Sharing out the kinetic energy in H₈⁷⁺ as a piece of the face-centred cubic lattice

Nuclei 1–8, each of charge 1, are fixed at (0,0,0), (0,0,2), (0,1,1), (0,2,2), (1,1,0), (1,1,2), (2,1,1) and (2,2,2), in units of 0.8/√2. An electron in ℝ³, at distances r₁, …, r₈ from them, has H = −½Δ − 1/r₁ − … − 1/r₈ in atomic units. How well do fragments of fewer than 8 nuclei bound its ground energy E from below?

Bounds are rounded outwards (lower ones down, upper ones up). Gaps, and the percentages of them closed, come from the printed bounds.

The point group C₂ makes the sites within {1,8}, {2,4}, {3,6} and {5,7} equivalent. The distances are
site | to 1 | to 2 | to 3 | to 4 | to 5 | to 6 | to 7 | to 8
1 | 0 | 1.13 | 0.8 | 1.6 | 0.8 | 1.39 | 1.39 | 1.96
2 | 1.13 | 0 | 0.8 | 1.13 | 1.39 | 0.8 | 1.39 | 1.6
3 | 0.8 | 0.8 | 0 | 0.8 | 0.8 | 0.8 | 1.13 | 1.39
5 | 0.8 | 1.39 | 0.8 | 1.39 | 0 | 1.13 | 0.8 | 1.39

If H is an average of Hamiltonians with charges on fewer sites, E is at least the average of their ground energies, since H's ground state is a trial state for each of these fragments. If each fragment's weight is shared among its images under C₂, it's enough to match the total charges 2 on {1,8}, 2 on {2,4}, 2 on {3,6} and 2 on {5,7}. Single atoms do best with charge 8 each and the weights 1/4, 1/4, 1/4 and 1/4, which gives E ≥ −32. For more sites, a search with linear programs picks weights, and charges in steps of 0.5. Beyond pairs it skips some sets of sites, favouring the most spread out. Pairs are certified in spheroidal coordinates, larger fragments by Birman–Schwinger.

With nearest-neighbour pairs:
−½Δ − 4/r₁ − 4/r₅ (sites 0.8 apart) ≥ −14.14, weight 1/2
−½Δ − 4/r₂ − 4/r₃ (sites 0.8 apart) ≥ −14.14, weight 1/2
The charges add up: (1/2)(4) = 2 on {1,8}; (1/2)(4) = 2 on {2,4}; (1/2)(4) = 2 on {3,6}; (1/2)(4) = 2 on {5,7}. So E ≥ −(1/2)(14.14) − (1/2)(14.14) ≥ −14.14.

With all pairs:
−½Δ − 4/r₁ − 4/r₆ (sites 1.39 apart) ≥ −11.16, weight 1/2
−½Δ − 4/r₂ − 4/r₅ (sites 1.39 apart) ≥ −11.16, weight 1/2
The charges add up: (1/2)(4) = 2 on {1,8}; (1/2)(4) = 2 on {2,4}; (1/2)(4) = 2 on {3,6}; (1/2)(4) = 2 on {5,7}. So E ≥ −(1/2)(11.16) − (1/2)(11.16) ≥ −11.16.

With triples:
−½Δ − 3/r₁ − 2/r₄ − 2.5/r₆ (sites 1.6, 1.39, 0.8 apart) ≥ −8.27, weight 22/89
−½Δ − 3/r₁ − 3/r₄ − 3/r₇ (sites 1.6, 1.39, 1.39 apart) ≥ −9.40, weight 112/267
−½Δ − 3/r₂ − 3/r₄ − 3/r₅ (sites 1.13, 1.39, 1.39 apart) ≥ −10.16, weight 11/267
−½Δ − 2/r₃ − 2/r₅ − 2.5/r₆ (sites 0.8, 0.8, 1.13 apart) ≥ −8.24, weight 20/89
−½Δ − 2.5/r₃ − 2.5/r₅ − 3/r₆ ≥ −10.98, weight 6/89
The charges add up: (22/89)(3) + (112/267)(3) = 2 on {1,8}; (22/89)(2) + (112/267)(3) + (11/267)(6) = 2 on {2,4}; (22/89)(2.5) + (20/89)(4.5) + (6/89)(5.5) = 2 on {3,6}; (112/267)(3) + (11/267)(3) + (20/89)(2) + (6/89)(2.5) = 2 on {5,7}. So E ≥ −(22/89)(8.27) − (112/267)(9.40) − (11/267)(10.16) − (20/89)(8.24) − (6/89)(10.98) ≥ −9.00.

With quadruples:
−½Δ − 1.5/r₁ − 2/r₃ − 2/r₆ − 1.5/r₇ (sites 0.8, 1.39, 1.39, 0.8, 1.13, 0.8 apart) ≥ −8.11, weight 8/65
−½Δ − 2/r₁ − 2/r₃ − 2/r₆ − 2/r₈ (sites 0.8, 1.39, 1.96, 0.8, 1.39, 0.8 apart) ≥ −8.88, weight 17/65
−½Δ − 2.5/r₁ − 2/r₄ − 1.5/r₆ − 1.5/r₇ (sites 1.6, 1.39, 1.39, 0.8, 1.39, 0.8 apart) ≥ −7.47, weight 4/65
−½Δ − 2.5/r₁ − 2/r₄ − 1.5/r₆ − 2/r₇ ≥ −8.11, weight 16/65
−½Δ − 2/r₂ − 2.5/r₄ − 2/r₅ − 2/r₇ (sites 1.13, 1.39, 1.39, 1.39, 1.39, 0.8 apart) ≥ −8.75, weight 4/13
The charges add up: (8/65)(1.5) + (17/65)(4) + (4/65)(2.5) + (16/65)(2.5) = 2 on {1,8}; (4/65)(2) + (16/65)(2) + (4/13)(4.5) = 2 on {2,4}; (8/65)(4) + (17/65)(4) + (4/65)(1.5) + (16/65)(1.5) = 2 on {3,6}; (8/65)(1.5) + (4/65)(1.5) + (16/65)(2) + (4/13)(4) = 2 on {5,7}. So E ≥ −(8/65)(8.11) − (17/65)(8.88) − (4/65)(7.47) − (16/65)(8.11) − (4/13)(8.75) ≥ −8.47.

All 8 nuclei together, with 9 Sturmian shells each, give −8.0051 ≤ E ≤ −7.9978 in 1.3 s. Gaps are measured from −7.9978.
fragments | site sets tried | lower | gap/(−E) | previous gap closed | added time
atoms | 4 | −32 | 300% | – | –
nearest-neighbour pairs | 6 | −14.14 | 77% | 74% | 70 ms
all pairs | 14 | −11.16 | 40% | 49% | 0.2 s
triples | 16 | −9.00 | 13% | 68% | 26 s
quadruples | 13 | −8.47 | 5.9% | 53% | 28 s

By weight, the chosen pairs are 1.39 apart, against 1.13 over all 28 pairs. Searching again without one pair and its equivalents takes −11.16 to −11.36 for {1,6} and −11.36 for {2,5}. The pair bound lets each fragment choose its own state, with these uncertified moments:
state | ⟨−½Δ⟩ | ⟨1/r⟩ at 1,8 | ⟨1/r⟩ at 2,4 | ⟨1/r⟩ at 3,6 | ⟨1/r⟩ at 5,7
{1,6}, charges 4, 4 | 7.20 | 2.29 | – | 2.29 | –
{2,5}, charges 4, 4 | 7.20 | – | 2.29 | – | 2.29
all 8 | 2.1 | 1.00 | 1.17 | 1.62 | 1.24
On average they pay 7.20 of kinetic energy for 18.4 of attraction, where the real state pays 2.1 for 10.1.

The nuclei repel by at least 26.95, so the −14.14 from nearest-neighbour pairs, unlike the atoms' bound, puts this geometry above −0.5, the energy of hydrogen and 7 distant bare nuclei.